Moment hierarchy for a compass-type model on the doubled face-centred cubic lattice, K = (1, 1)

Spins 1/2 with Pauli matrices σ = (X, Y, Z) sit on the infinite doubled face-centred cubic lattice (two copies, or layers, joined site by site). Its 3D cell has two sites (A1, A2), and A1(1,0,0) is A1 shifted by (1,0,0) cells. Each cell's 13 bonds form two symmetry classes:
class 1, K₁ = 1: x-bonds A1–A1(1,0,0), A1–A1(0,1,0), A1–A1(0,0,1), A1–A1(1,−1,0), A1–A1(1,0,1), A1–A1(0,1,1); y-bonds A2–A2(1,0,0), A2–A2(0,1,0), A2–A2(0,0,1), A2–A2(1,−1,0), A2–A2(1,0,1), A2–A2(0,1,1) (in a layer, making separate nets)
class 2, K₂ = 1: z-bond A1–A2 (rungs, making dimers)
H = Σ K σᵞᵢσᵞⱼ counts each bond once. Here γ is the bond's own axis. Bound the ground-state energy per site, e.

Bounds and proved ranges are rounded outwards (lower ends down, upper ends up), and a tiny safety margin can shift even round values. Gaps and percentages come from the printed numbers.

Let k₁, k₂ be the means of ⟨σᵞσᵞ⟩ over each class. Then e = 6k₁ + 0.5 k₂. A symmetry that permutes the bonds' axes permutes X, Y and Z with them, by a rotation that includes time reversal if the permutation is odd. Squares give a first bound. Products are symmetrized, so that anticommuting strings cancel, and a string outside H is bounded by ±1.
Call A1 site 0 and A1(1,0,0), A1(−1,0,0), A1(0,1,0), A1(0,−1,0), A1(0,0,1), A1(0,0,−1), A1(1,−1,0), A1(−1,1,0), A1(1,0,1), A1(−1,0,−1), A1(0,1,1), A1(0,−1,−1), A2 sites 1 to 13, with T₁ = X₀X₁+X₀X₂+X₀X₃+X₀X₄+X₀X₅+X₀X₆+X₀X₇+X₀X₈+X₀X₉+X₀X₁₀+X₀X₁₁+X₀X₁₂ and T₂ = Z₀Z₁₃. For V = 6.5 + 0.8 T₁ + T₂,
  0 ≤ V² = 42.25 + 10.4 T₁ + 13T₂ + 0.64 T₁² + 1.6 T₁T₂ + T₂².
On average T₁ = 12k₁, T₂ = k₂, T₁² ≤ 96 + 48k₁, T₁T₂ = 0 and T₂² = 1, so 155.52 k₁ + 13k₂ ≥ −104.69.
Multiplying by 0.03858 gives e ≥ −4.03895 + R, with the remainder R = 0.00004 k₁ − 0.00154 k₂ (rounded away from zero). Since k₁ ≥ −1 and k₂ ≤ 1, R ≥ −0.00158. So e ≥ −4.0406.

Any state bounds e from above. These repeat a unit along the given cell vectors, perhaps with commuting or disjoint gates on top, so that interval arithmetic can evaluate them on the infinite lattice.
optimized unit | repeated by | e ≤
four unentangled spins | (1,0,0) (1,−1,1) (0,1,1) | −2 + 10⁻⁶
four spins with 26 commuting gates exp(−iθSᶻSᶻ), one a bond, in local axes | (1,0,0) (1,−1,1) (0,1,1) | −2.0312
one 16-site cluster | (2,0,0) (1,0,2) (1,−2,0) | −2.0312
one 16-site cluster joined by four 4-site gates | (2,0,0) (1,0,2) (1,−2,0) | −2.0312

The matrix ⟨P†Q⟩ over any list of operators is positive semidefinite in every state. A ground state averaged over symmetries keeps its energy, so entries can be equated under translations and 96 point operations, and many vanish or coincide by spin symmetries and time reversal. Optimizing over the remaining entries, or moments, is a semidefinite program, whose dual certificate is verified in interval arithmetic. The list is centred on A1, with 1 included, and reach is the sum of an operator's sites' distances from the centre, in bonds. For example, with A1, A1(1,0,0), A2, A1(−1,0,0) as sites 0 to 3, the matrix's real part includes
P \ Q | X₀ | X₁ | X₃ | iY₀Z₂
X₀ | 1 | k₁ | k₁ | −k₂
X₁ | k₁ | 1 | ⟨X₁X₃⟩ | 0
X₃ | k₁ | ⟨X₁X₃⟩ | 1 | 0
iY₀Z₂ | −k₂ | 0 | 0 | 1

rung | operators added (how many) | moments | e ≥ | relative gap to −2.0312 | uncertified k₁, k₂ | seconds
1 | X, Y, Z to reach 1 (42); H's own bond strings to reach 1 (13) | 5 | −2.1121 | 4.0% | −0.32, −0.41 | <0.1
2 | X, Y, Z to reach 3 (606); H's own bond strings to reach 3 (145) | 134 | −2.1121 | 4.0% | −0.32, −0.41 | 0.5
3 | other Pauli strings on bonds to reach 6 (7448) | 197 | −2.0408 | 0.47% | −0.33, −0.16 | 1
4 | products of spins two steps apart to reach 2 (972) | 396 | −2.0408 | 0.47% | −0.33, −0.16 | 2
5 | three-spin products to reach 2 (2106) | 496 | −2.0344 | 0.16% | −0.33, −0.14 | 5
6 | H's own bond strings to reach 4 (265); three-spin products to reach 3 (6534) | 1030 | −2.0338 | 0.13% | −0.33, −0.14 | 13
Three-spin products live on connected triples.

Starting from rung 5's −2.0344, each group of operators is either dropped or extended by one shell, and the extensions' gains were used to choose rung 6:
operators | e ≥ if dropped | next reach (how many) | moments | e ≥ if extended
X, Y, Z | −2.0432 | not run | – | –
H's own bond strings | −2.0345 | 4 (265) | 691 | −2.0342
other Pauli strings on bonds | −2.0449 | not run | – | –
products of spins two steps apart | −2.0345 | 3 (3132) | 916 | −2.0343
three-spin products | −2.0408 | 3 (6534) | 835 | −2.0342
Dropping other Pauli strings on bonds costs most, 0.0105 or 328% of that rung's gap.

Rung 6 raises the −4.0406 worked out above to −2.0338, with a separate certificate that isn't printed. So −2.0338 ≤ e ≤ −2.0312, which is 0.0312 to 0.0338 below the unentangled state's −2. Minimizing and maximizing a mean under rung 5 and e ≤ −2.0312 bounds it too.
symmetry-averaged mean | rung 6, uncertified | best trial state | proved range
k₁ | −0.327 | −0.328 | −0.331 to −0.322
k₂ | −0.140 | −0.125 | −0.189 to −0.098

At other values of K₂, rung 5 and a state with commuting gates, its repeating unit and angles chosen afresh for each row, give these bounds, beside the rung's uncertified means:
K₂ | e ≥ | e ≤ | relative gap | k₁ | k₂
0.25 | −2.0021 | −2.0019 | 0.010% | −0.33 | −0.03
0.5 | −2.0083 | −2.0078 | 0.025% | −0.33 | −0.07
0.75 | −2.0190 | −2.0175 | 0.074% | −0.33 | −0.10
1.25 | −2.0549 | −2.0488 | 0.30% | −0.32 | −0.18
1.5 | −2.0805 | −2.0703 | 0.49% | −0.32 | −0.23
2 | −2.1480 | −2.1249 | 1.1% | −0.31 | −0.31